Ising model on the pyrochlore lattice, with J₁, J₂, J₃, J₃′ and J₄

The infinite pyrochlore lattice has sites (0,0,0), (1,1,0), (1,0,1), (0,1,1), repeated with periods (2,2,0), (2,0,2) and (0,2,2), with metric R² = x² + y² + z². Each site has a spin σ = ±1, and H = Σ J σᵢσⱼ, counting each pair once, with couplings labelled by symmetry class.

class | R² | example | pairs per site
1 | 2 | (0,0,0) to (1,1,0) | 3
2 | 6 | (0,0,0) to (2,−1,1) | 6
3 | 8 | (0,0,0) to (−2,2,0), no site at its midpoint | 3
3′ | 8 | (0,0,0) to (2,2,0), a site at its midpoint | 3
4 | 10 | (0,0,0) to (−3,1,0) | 6

Bound the ground-state energy per site, E₀, for (J₁, J₂, J₃, J₃′, J₄) = (−20, 2, 9, 5, 4), (5, −2, 1, 1, −1), (3, 2, −3, 2, 1) and (5, 1, 2, 2, −2).

With spatial averages C = ⟨σᵢσⱼ⟩, the energy per site is E = 3J₁C₁ + 6J₂C₂ + 3J₃C₃ + 3J₃′C₃′ + 6J₄C₄. An inequality that holds in every state of a small cluster can be averaged over all the cluster's symmetry images. That makes it a linear constraint on these moments in any configuration, periodic or not. Below, a, b, c, … are the values on a cluster's sites, in order, and brackets give the classes of their pairs. Each step adds a constraint that the last optimum violates, and minimizes E again. The steps were picked from a wider search, with the final certificate known.

For (−20, 2, 9, 5, 4), E = −60C₁ + 12C₂ + 27C₃ + 15C₃′ + 24C₄. Term by term, E ≥ −138 at the moments (C₁, C₂, C₃, C₃′, C₄) = (1, −1, −1, −1, −1).
On the straight row a (0,0,0), b (1,1,0), c (2,2,0) [ab, bc in class 1; ac in 3′], ⟨(a−b+c)²⟩ = 3 − 4C₁ + 2C₃′ ≥ 1, as the sum is odd, so L₁ = 1 − 2C₁ + C₃′ ≥ 0. It was −2 at the last optimum; now linear programming gives E ≥ −108 at (1, −1, −1, 1, −1).
On the triangle a (−1,−1,0), b (0,0,0), c (1,0,1) [ab, bc in 1; ac in 2], (a−b+c)² ≥ 1 gives L₂ = 1 − 2C₁ + C₂ ≥ 0. It was −2; now E ≥ −84 at (1, 1, −1, 1, −1).
On (0,0,0), (−2,2,0), (−2,0,2) [all pairs in class 3], (a+b+c)² ≥ 1 gives L₃ = 1 + 3C₃ ≥ 0. It was −2; now E ≥ −66 at (1, 1, −1/3, 1, −1).
On (3,−1,0), (0,0,0), (1,0,1) [bc in 1; ac in 2; ab in 4], (a+b−c)² ≥ 1 gives L₄ = 1 − C₁ − C₂ + C₄ ≥ 0. It was −2; now E ≥ −62 at (1/3, −1/3, −1/3, −1/3, −1).
On (3,−1,0), (0,0,0), (2,2,0) [bc in 3′; ab, ac in 4], (a+b+c)² ≥ 1 gives L₅ = 1 + C₃′ + 2C₄ ≥ 0. It was −4/3; now E ≥ −51 at (1/2, 0, −1/3, 0, −1/2).
On a (3,−1,0), b (0,0,0), c (2,2,0), d (1,0,1), e (2,0,2) [bd, de in 1; ad, ae, cd in 2; ce in 3; bc, be in 3′; ab, ac in 4], ⟨(a+b+c−d+e)²⟩ = 5 − 4C₁ − 2C₂ + 2C₃ + 4C₃′ + 4C₄ ≥ 1, so L₆ = 2 − 2C₁ − C₂ + C₃ + 2C₃′ + 2C₄ ≥ 0. It was −1/3; now E ≥ −246/5 at (7/15, −1/15, −1/3, 1/5, −3/5).
On the tetrahedron a (0,1,1), b (0,0,0), c (3,−1,0), d (3,2,1) [ab in 1; bc, cd, da in 4], one of a = b, b ≠ c, c ≠ d, d ≠ a must fail. Their failure rates obey (1 − C₁)/2 + 3(1 + C₄)/2 ≥ 1, or L₇ = 2 − C₁ + 3C₄ ≥ 0. It was −4/15; now E ≥ −97/2 at (1/2, 0, −1/3, 1/6, −1/2).
The certificate is E + 97/2 = (165/8)L₂ + (13/2)L₃ + (9/8)L₄ + (15/2)L₆ + (21/8)L₇, in which no term is negative. From above, a search of periodic cells suggests σ = −1 only at (0,0,0), (1,1,0), (2,2,0), (3,3,0), (1,0,1), (0,1,1), (3,2,1), (0,5,1), with periods (2,0,2), (2,4,−2), (−2,4,2) (16-site cell). Per cell 12 of 48, 48 of 96, 32 of 48, 20 of 48 and 72 of 96 pairs are antiparallel, which matches the optimum, so E₀ = −97/2.
Relative to the ordering energy (a uniformly random configuration’s energy minus this one’s), 97/2, the gap went 185%, 123%, 73%, 36%, 28%, 5.2%, 1.4%, 0, and dropping one constraint reopens it to 53% (L₂), 27% (L₃), 3.1% (L₄), 5.2% (L₆) or 1.4% (L₇). For general couplings the multipliers are (12J₂ − 9J₁ − 3J₃′ − 6J₄)/8 on L₂, (2J₃ − J₃′)/2 on L₃, (−9J₁ − 36J₂ − 15J₃′ − 6J₄)/8 on L₄, 3J₃′/2 on L₆ and (3J₁ + 12J₂ − 3J₃′ + 18J₄)/8 on L₇. Varying J₃′ alone, the proof holds for 0 ≤ J₃′ ≤ 28/5. Below 0 the structure is beaten by σ = −1 only at (0,0,0), (1,1,0), (3,3,0), (1,0,1), (0,1,1), (0,2,2), (1,2,3), (0,3,3), with periods (2,0,2), (2,4,−2), (−2,4,2) (16-site cell), with moments (1/2, 0, −1/3, 1/3, −1/2).

For (5, −2, 1, 1, −1), E = 15C₁ − 12C₂ + 3C₃ + 3C₃′ − 6C₄. With L₁ to L₇, E ≥ −37 at (−1, 1, −1/3, −1, 1).
On (0,0,0), (1,1,0), (2,−1,1) [ab in 1; ac, bc in 2], (a+b−c)² ≥ 1 gives L₈ = 1 + C₁ − 2C₂ ≥ 0. It was −2; now E ≥ −25 at (−1, 0, −1/3, −1, 1).
On (0,0,0), (1,1,0), (1,0,1) [all pairs in class 1], (a+b+c)² ≥ 1 gives L₉ = 1 + 3C₁ ≥ 0. It was −2; now E ≥ −19 at (−1/3, 1/3, −1/3, −1, 1).
On the sites of L₅, (b+c−a)² ≥ 1 gives L₁₀ = 1 + C₃′ − 2C₄ ≥ 0. It was −2; now E ≥ −13 at (−1/3, 1/3, −1/3, −1, 0).
On a (3,0,−1), b (0,0,0), c (1,1,0), d (2,2,0), e (2,−1,1) [bc, cd in 1; ac, ad, ae, be, ce in 2; bd in 3′; ab, de in 4], ⟨(b+c+d−a−e)²⟩ = 5 + 4C₁ − 6C₂ + 2C₃′ − 4C₄ ≥ 1, so L₁₁ = 2 + 2C₁ − 3C₂ + C₃′ − 2C₄ ≥ 0. It was −2/3; now E ≥ −11 at (−1/3, 1/3, −1/3, −2/3, −1/6).
The certificate is E + 11 = L₃ + (3/2)L₈ + (5/2)L₉ + 3L₁₁. Take σ = −1 only at (0,0,0), (1,1,0), (2,0,2), (3,1,2), (1,2,3), (0,3,3), (1,0,5), (0,1,5), with periods (4,0,0), (0,4,0), (2,2,4) (16-site cell). Per cell 32 of 48, 32 of 96, 32 of 48, 32 of 48 and 48 of 96 pairs are antiparallel, and the moments are (−1/3, 1/3, −1/3, −1/3, 0), so E₀ = −11.
Relative to the ordering energy, 11, the gap went 236%, 127%, 73%, 18%, 0, and dropping one constraint reopens it to 18% (L₃), 18% (L₈), 45% (L₉) or 18% (L₁₁). The simpler choice of σ = −1 only where 2x + y ≡ 0, 3 mod 4 (8-site cell) has moments (−1/3, 1/3, −1/3, −1/3, −1/3), so the certificate's nonzero term is L₁₁ = 2/3, and it lies 3·(2/3) = 2 above the lower bound.

For (3, 2, −3, 2, 1), E = 9C₁ + 12C₂ − 9C₃ + 6C₃′ + 6C₄. With L₁ to L₁₁, E ≥ −30 at (−1/3, −1, 1, −1, 0).
On the sites of L₁, (a+b+c)² ≥ 1 gives L₁₂ = 1 + 2C₁ + C₃′ ≥ 0. It was −2/3; now E ≥ −28 at (−1/3, −1, 1, −1/3, −1/3).
On (2,2,0), (1,0,1), (3,1,2) [all pairs in class 2], (a+b+c)² ≥ 1 gives L₁₃ = 1 + 3C₂ ≥ 0. It was −2; now E ≥ −20 at (−1/3, −1/3, 1, −1/3, −1/3).
On a (2,1,−1), b (0,0,0), c (2,2,0), d (1,0,1), e (0,1,1) [ac, bd, be, de in 1; ab, ad, cd, ce in 2; ae, bc in 3′], ⟨(a+b+c+d+e)²⟩ = 5 + 8C₁ + 8C₂ + 4C₃′ ≥ 1, so L₁₄ = 1 + 2C₁ + 2C₂ + C₃′ ≥ 0. It was −2/3; now E ≥ −18 at (−1/3, −1/3, 1, 1/3, −2/3).
On (4,0,0), (2,2,0), (1,0,1) [bc in 2; ab in 3; ac in 4], (a−b+c)² ≥ 1 gives L₁₅ = 1 − C₂ − C₃ + C₄ ≥ 0. It was −1/3; now E ≥ −17 at (0, −1/3, 1, −1/3, −1/3).
On (2,−2,0), (0,0,0), (1,0,1) [bc in 1; ac in 2; ab in 3], (a−b+c)² ≥ 1 gives L₁₆ = 1 − C₁ + C₂ − C₃ ≥ 0. It was −1/3; now E ≥ −16 at (−1/3, −1/3, 1, 1/3, −1/3).
On a (−1,0,−1), b (0,0,0), c (−3,1,0), d (−1,3,0), e (0,1,1) [ab, be in 1; ac, ae, de in 2; cd in 3′; ad, bc, bd, ce in 4], ⟨(a+b+c+d+e)²⟩ = 5 + 4C₁ + 6C₂ + 2C₃′ + 8C₄ ≥ 1, so L₁₇ = 2 + 2C₁ + 3C₂ + C₃′ + 4C₄ ≥ 0. It was −2/3; now E ≥ −78/5 at (−1/5, −1/5, 1, −1/5, −1/5).
On a (2,1,−1), b (1,2,−1), c (0,0,0), d (1,1,0), e (2,2,0), f (1,0,1), g (0,1,1) [ab, ad, ae, bd, be, cd, cf, cg, de, df, dg, fg in 1; ac, af, bc, bg, ef, eg in 2; ag, bf, ce in 3′], ⟨(a+b+c+d+e+f+g)²⟩ = 7 + 24C₁ + 12C₂ + 6C₃′ ≥ 1, so L₁₈ = 1 + 4C₁ + 2C₂ + C₃′ ≥ 0. It was −2/5; now E ≥ −15 at (0, 0, 1, −1, 0).
The certificate is E + 15 = (9/4)L₅ + (3/2)L₁₅ + 6L₁₆ + (15/4)L₁₈ + (3/2)(1 − C₃). Take σ = −1 only at (0,0,0), (1,1,0), (−2,2,0), (−1,3,0), (1,0,1), (0,1,1), (3,2,1), (2,3,1), (0,−2,2), (−2,0,2), (3,1,2), (1,3,2), (0,−1,3), (−1,0,3), (2,1,3), (1,2,3), with periods (4,4,0), (4,0,4), (0,4,4) (32-site cell). Per cell 48 of 96, 96 of 192, 0 of 96, 96 of 96 and 96 of 192 pairs are antiparallel, which matches the optimum, so E₀ = −15.
Relative to the ordering energy, 15, the gap went 100%, 87%, 33%, 20%, 13%, 6.7%, 4.0%, 0, and dropping one constraint reopens it to 2.2% (L₅), 1.8% (L₁₅), 10% (L₁₆) or 4.0% (L₁₈). As C₁ = −(1/4)L₅ + (1/2)L₁₅ + (1/4)L₁₈ − (1/2)(1 − C₃), any configuration within ε of E₀ has −(1/3)ε ≤ C₁ ≤ (1/3)ε.

For (5, 1, 2, 2, −2), E = 15C₁ + 6C₂ + 6C₃ + 6C₃′ − 12C₄. With L₁ to L₁₈, E ≥ −15 at (−1/3, −1/3, −1/3, 1, 1).
On a (0,−1,−1), b (3,0,−1), c (2,1,−1), d (3,−1,0), e (0,0,0), f (2,2,0), g (2,−1,1), k (0,1,1), l (3,2,1), m (2,0,2), o (3,1,2), p (0,2,2), add these lines, whose means follow the arrows:
  2ek + ae + bd + kp + lo → 6C₁
  ce + eg + fk + km − (bf + cl + dm + go) → 0, in class 2
  cg + fm → 2C₃
  ak + ck + ef + em + ep + gk → 6C₃′
  −(ab + ad + be + bm + co + de + df + gl + kl + ko + lp + op) → −12C₄
  af + am + cp + gp − (bk + dk + el + eo) → 0, in a further class 5, with R² = 14
Over 2¹² states the least sum is −6, so L₁₉ = 3 + 3C₁ + C₃ + 3C₃′ − 6C₄ ≥ 0. It was −4/3; now E ≥ −37/3 at (−1/3, −1/3, −1/3, 1, 7/9).
On a (0,−1,−1), b (3,0,−1), c (2,1,−1), d (3,−1,0), e (0,0,0), f (1,1,0), g (2,2,0), k (2,−1,1), l (1,0,1), m (0,1,1), o (3,2,1), p (2,0,2), r (3,1,2), s (0,2,2), add:
  3(ae + ms) + 2em + bd + cg + ef + el + fm + kp + lm + or → 16C₁
  af + al + ce + cl + ek + fk + fp + fs + gl + gm + ls + mp − (bf + bk + cd + dl + fo + gr + lr + op) → 4C₂
  ac + ak + bo + dr + gs + ps → 6C₃
  am + cm + eg + ep + es + km → 6C₃′
  −(bp + cr + dg + ko) − 2(ab + ad + be + de + mo + mr + os + rs) → −20C₄
  ag + ap + cs + ks − (bm + dm + eo + er) → 0, in class 5
Over 2¹⁴ states the least sum is −12, so L₂₀ = 6 + 8C₁ + 2C₂ + 3C₃ + 3C₃′ − 10C₄ ≥ 0. It was −28/9; now E ≥ −323/33 at (−5/99, −1/3, −1/3, −13/99, 35/99).
On a (0,0,0), b (1,1,0), c (2,2,0), d (1,0,1), e (0,1,1), f (2,0,2), g (0,2,2) [ab, ad, ae, bc, bd, be, de, df, eg in 1; bf, bg, cd, ce, dg, ef in 2; cf, cg, fg in 3; ac, af, ag in 3′], ⟨(a+b+c+d+e+f+g)²⟩ = 7 + 18C₁ + 12C₂ + 6C₃ + 6C₃′ ≥ 1, so L₂₁ = 1 + 3C₁ + 2C₂ + C₃ + C₃′ ≥ 0. It was −28/99; now E ≥ −83/9 at (−1/3, 5/27, −1/3, −1/27, 7/27).
On a (3,0,−1), b (2,1,−1), c (1,2,−1), d (0,3,−1), e (0,0,0), f (3,3,0), g (1,0,1), k (0,1,1), l (3,2,1), m (2,3,1), o (2,0,2), p (3,1,2), r (0,2,2), s (1,3,2), add:
  3(ab + cd) + 2(bc + go + kr + lp + ms) + gk + lm + op + rs → 20C₁
  −(be + bf + ce + cf + gp + ks + lo + mr) → −8C₂
  ag + al + dk + dm + or + ps → 6C₃
  2(bk + bm + cg + cl) + ac + bd + eo + er + fp + fs → 14C₃′
  −(ae + af + de + df) − 2(ao + ap + dr + ds + gm + kl + os + pr) − 3(bo + bp + cr + cs + gs + kp + lr + mo) → −44C₄
  ak + am + dg + dl − (el + em + fg + fk) → 0, in class 5
Over 2¹⁴ states the least sum is −20, so L₂₂ = 10 + 10C₁ − 4C₂ + 3C₃ + 7C₃′ − 22C₄ ≥ 0. It was −28/27, but (−17/135, −17/135, −1/3, −1/27, 49/135) still reaches −83/9.
On a cluster of 16 sites, optimized weights (not listed), checked on all 2¹⁶ states, give L₂₃ = 94 + 109C₁ + 22C₂ + 61C₃ + 60C₃′ − 154C₄ ≥ 0. It was −128/135; now E ≥ −8871/965 at (−131/965, −131/965, −279/965, −31/965, 71/193).
The certificate is E + 8871/965 = (3/965)L₁₉ + (681/965)L₂₀ + (1896/965)L₂₁ + (6/965)L₂₂ + (6/193)L₂₃. Take σ = −1 only at (0,0,0), (1,5,0), (1,0,1), (3,2,1), (2,3,1), (0,5,1), (0,2,2), (1,3,2), with periods (2,0,2), (2,4,−2), (−2,4,2) (16-site cell). Per cell 32 of 48, 48 of 96, 32 of 48, 16 of 48 and 32 of 96 pairs are antiparallel, and the moments are (−1/3, 0, −1/3, 1/3, 1/3), so −8871/965 ≤ E₀ ≤ −9. The gap, (3/965)·(2/3) + (6/965)·(2/3) + (6/193)·6 = 186/965, comes from L₁₉ = 2/3, L₂₂ = 2/3 and L₂₃ = 6. The search did not close it.
Relative to the ordering energy, 9, the gap went 67%, 37%, 8.8%, 2.5%, 2.5%, 2.1%, and dropping one constraint widens it to 2.2% (L₁₉), 11% (L₂₀), 7.7% (L₂₁), 2.2% (L₂₂) or 2.5% (L₂₃). The simpler choice of σ = −1 only where z ≡ 0 mod 3 (12-site cell) has moments (1/9, −1/3, 1/9, 1/9, 5/9), so the certificate's nonzero terms are L₁₉ = 4/9, L₂₀ = 4/3, L₂₁ = 8/9, L₂₂ = 4/3 and L₂₃ = 80/3, and it lies (3/965)·(4/9) + (681/965)·(4/3) + (1896/965)·(8/9) + (6/965)·(4/3) + (6/193)·(80/3) = 10208/2895 above the lower bound.

The searches whose results were kept took 2 s.